Electrons at fillings 1/4, 2/5 and 4/7 of bilayer graphene's N = 2 Landau level, near a stronger dielectric

Spin-polarized electrons on the infinite plane are confined to bilayer graphene's N = 2 Landau level, with ν particles per flux quantum. Lengths are in magnetic lengths ℓ, and energies in e²/ℓ. A half-space with 9 times the host's permittivity begins at distance 1.5, which gives each unit charge an image −0.8. The pair potential is v(r) = 1/r − 0.8/√(r² + 9), with transform v̂(k) = 2π(1 − 0.8 exp(−3k))/k. The level's form factor is F = 1 − (1/2)x + (1/16)x², with x = k². We bound ε, the least interaction energy per particle less the uniform mean field, in this projected model.

Bounds are rounded outwards: lower ones and their terms down, and upper ones (the trial states' energies) up. Gaps and percentages come from the printed numbers.

The guiding centres Rⱼ have a structure factor s = ⟨|Σⱼ exp(ik·Rⱼ)|²⟩/N ≥ 0, averaged over angles and without the mean density's peak. Write x = k² and [f] = ∫s f exp(−x/2) dx. A particle has on average aₘ = 2ν − 2(−1)ᵐ + [Lₘ] ≥ 0 partners of relative angular momentum m, with Laguerre's Lₘ(x). The statistics make aₘ = 0 for even m. Pairs of holes can't be negative in number either, so aₘ ≥ 8 − 4/ν for odd m. With U = (1 − (1/2)x + (1/16)x²)² v̂/(4π), ε = ε₀ + [U]/2, where ε₀ = −½∫U exp(−x/2) dx = −0.26712, rounded down. Since s ≥ 0, any W ≤ U has [W] ≤ [U]. A certificate is a W whose moment the constraints bound from below. Interval arithmetic proves each inequality for all x > 0.

Those are the pair constraints. For three-fermion operators O, ⟨O†O + OO†⟩ ≥ 0 gives matrix conditions on the same unknowns. T2 is for a pair with odd m and a hole with angular momentum j about it, up to some m + j. Its diagonal is aₘ/4 + [ψ] ≥ 1, where ψ = 2(i!/(i + l)!) xˡ Lᵢ⁽ˡ⁾(x)² exp(−x/2), i = min(m, j) and l = |m − j|. T1 is for three particles, up to some total angular momentum, and starts with 3a₁ + a₃ ≥ 16 − 16/(3ν).

ν = 1/4.
W = 0.1606L₀ + 0.0889L₁ + 0.0536L₂ + 0.0113L₃ + 0.0165L₄ + 0.0023L₅ = 0.3332 − 0.3075x + 0.2095x²/2 − 0.1003x³/6 + 0.028x⁴/24 − 0.0023x⁵/120 ≤ U

x | 0.5 | 1 | 1.9 | 4 | 6.6 | 10 | 15.5
U | 0.3747 | 0.1519 | 0.0272 | 0 | 0.0347 | 0.8004 | 8.677
W | 0.2036 | 0.1149 | 0.0272 | −0.0116 | 0.0343 | 0.7665 | 8.675

So [W] = 0.2564 − 0.6664ν + 0.0889a₁ + 0.0113a₃ + 0.0023a₅, and ε ≥ −0.26712 + 0.04490 = −0.22222.

ν = 2/5.
W = 0.0804L₀ + 0.0413L₁ + 0.0286L₂ + 0.0118L₄ + 0.001L₅ = 0.1631 − 0.1507x + 0.1094x²/2 − 0.0572x³/6 + 0.0168x⁴/24 − 0.001x⁵/120 ≤ U

x | 0.5 | 1 | 2 | 2.7 | 4 | 6.8 | 10 | 15
U | 0.3747 | 0.1519 | 0.0218 | 0.0034 | 0 | 0.0460 | 0.8004 | 7.383
W | 0.1003 | 0.0583 | 0.0152 | 0.0033 | −0.0040 | 0.0456 | 0.7594 | 7.144

So [W] = 0.157 − 0.3262ν + 0.0413a₁ + 0.001a₅, and ε ≥ −0.26712 + 0.01326 = −0.25386.

ν = 4/7.
W = 0.0741L₀ + 0.0382L₁ + 0.0274L₂ + 0.0118L₄ + 0.0009L₅ = 0.1524 − 0.1447x + 0.1072x²/2 − 0.0562x³/6 + 0.0163x⁴/24 − 0.0009x⁵/120 ≤ U

x | 0.5 | 1 | 2 | 2.9 | 4 | 6.2 | 10 | 15
U | 0.3747 | 0.1519 | 0.0218 | 0.0017 | 0 | 0.0184 | 0.8004 | 7.383
W | 0.0923 | 0.0526 | 0.0131 | 0.0016 | −0.0021 | 0.0182 | 0.7404 | 7.117

So [W] ≥ 0.01332 + 0.0382(a₁ − 1) + 0.0009(a₅ − 1), and ε ≥ −0.26712 + 0.00666 = −0.26046.

Upper bounds come from Hartree–Fock states. Uniform occupation gives νε₀, and each density wave adds its direct energy less its exchange. Each crystal starts as named and is iterated towards self-consistency, which changes its pattern where marked.

State | ν = 1/4 | ν = 2/5 | ν = 4/7
uniform occupation | −0.0667 | −0.1068 | −0.1526
stripes | −0.1704 (period 4.8) | −0.2004 (period 4.3) | −0.2201 (period 4.2)
triangular Wigner crystal | −0.1985 | −0.2154 | −0.2295 (of holes)
triangular crystal of 2-particle bubbles | −0.1445 | −0.1993 | −0.2204 (of holes)
triangular crystal of 3-particle bubbles | −0.1844 (relaxed to another pattern) | −0.1733 | −0.2044 (of holes)
triangular crystal of 4-particle bubbles | −0.1717 (relaxed to another pattern) | −0.1446 | −0.1859 (of holes)

Optimized lower bounds follow, first from the pair constraints up to a given m, and last with one group of them left out.

Constraints | ν = 1/4 | ν = 2/5 | ν = 4/7 | Time
s ≥ 0 alone | −0.2672 | −0.2672 | −0.2672 | –
m ≤ 1 | −0.2643 | −0.2670 | −0.2671 | 0.04 s
m ≤ 3 | −0.2409 | −0.2627 | −0.2655 | 0.2 s
m ≤ 5 | −0.2222 | −0.2537 | −0.2605 | 0.06 s
m ≤ 7 | −0.2222 | −0.2529 | −0.2600 | 0.06 s
m ≤ 11 | −0.2215 | −0.2528 | −0.2599 | 0.08 s
m ≤ 15 | −0.2209 | −0.2526 | −0.2599 | 0.1 s
m ≤ 19 | −0.2208 | −0.2526 | −0.2599 | 0.1 s
pairs and T1 to 15 | −0.2208 | −0.2521 | −0.2588 | 0.2 s
pairs and T2 to 4 | −0.2208 | −0.2526 | −0.2599 | 0.1 s
pairs and T2 to 10 | −0.2190 | −0.2457 | −0.2519 | 0.4 s
pairs and T1 to 15 and T2 to 16 | −0.2141 | −0.2441 | −0.2507 | 1.4 s
m ≤ 19 without the statistics' zeros | −0.2216 | −0.2532 | −0.2603 | –
m ≤ 19 without aₘ ≥ 0 | −0.2637 | −0.2644 | −0.2599 | –
m ≤ 19 without hole pairs | – | – | −0.2652 | –

With gaps relative to the best trial state's gain over uniform occupation:
At ν = 1/4, −0.2141 ≤ ε ≤ −0.1985 (12%); T1 and T2 close 30% of the gap that pairs leave.
At ν = 2/5, −0.2441 ≤ ε ≤ −0.2154 (26%); T1 and T2 close 23% of the gap that pairs leave.
At ν = 4/7, −0.2507 ≤ ε ≤ −0.2295 (28%); T1 and T2 close 30% of the gap that pairs leave.

The first amplitudes at the relaxations' optima are uncertified, and 0 means under 0.0005.

m | 1 | 3 | 5 | 7
pseudopotential Vₘ | 0.282 | 0.141 | 0.0919 | 0.0653
ν = 1/4: aₘ with pair constraints | 0 | 0 | 0.60 | 5.27
with T1 and T2 | 0 | 0.14 | 1.92 | 0.88
in the best trial state | 0.06 | 0.54 | 1.42 | 1.78
ν = 2/5: aₘ with pair constraints | 0 | 2.82 | 0.92 | 4.26
with T1 and T2 | 0.06 | 3.01 | 1.67 | 0.73
in the best trial state | 0.58 | 2.01 | 2.11 | 1.28
ν = 4/7: aₘ with pair constraints | 1.00 | 3.60 | 1.75 | 3.46
with T1 and T2 | 1.18 | 3.29 | 2.34 | 1.66
in the best trial state | 1.56 | 2.66 | 2.56 | 1.95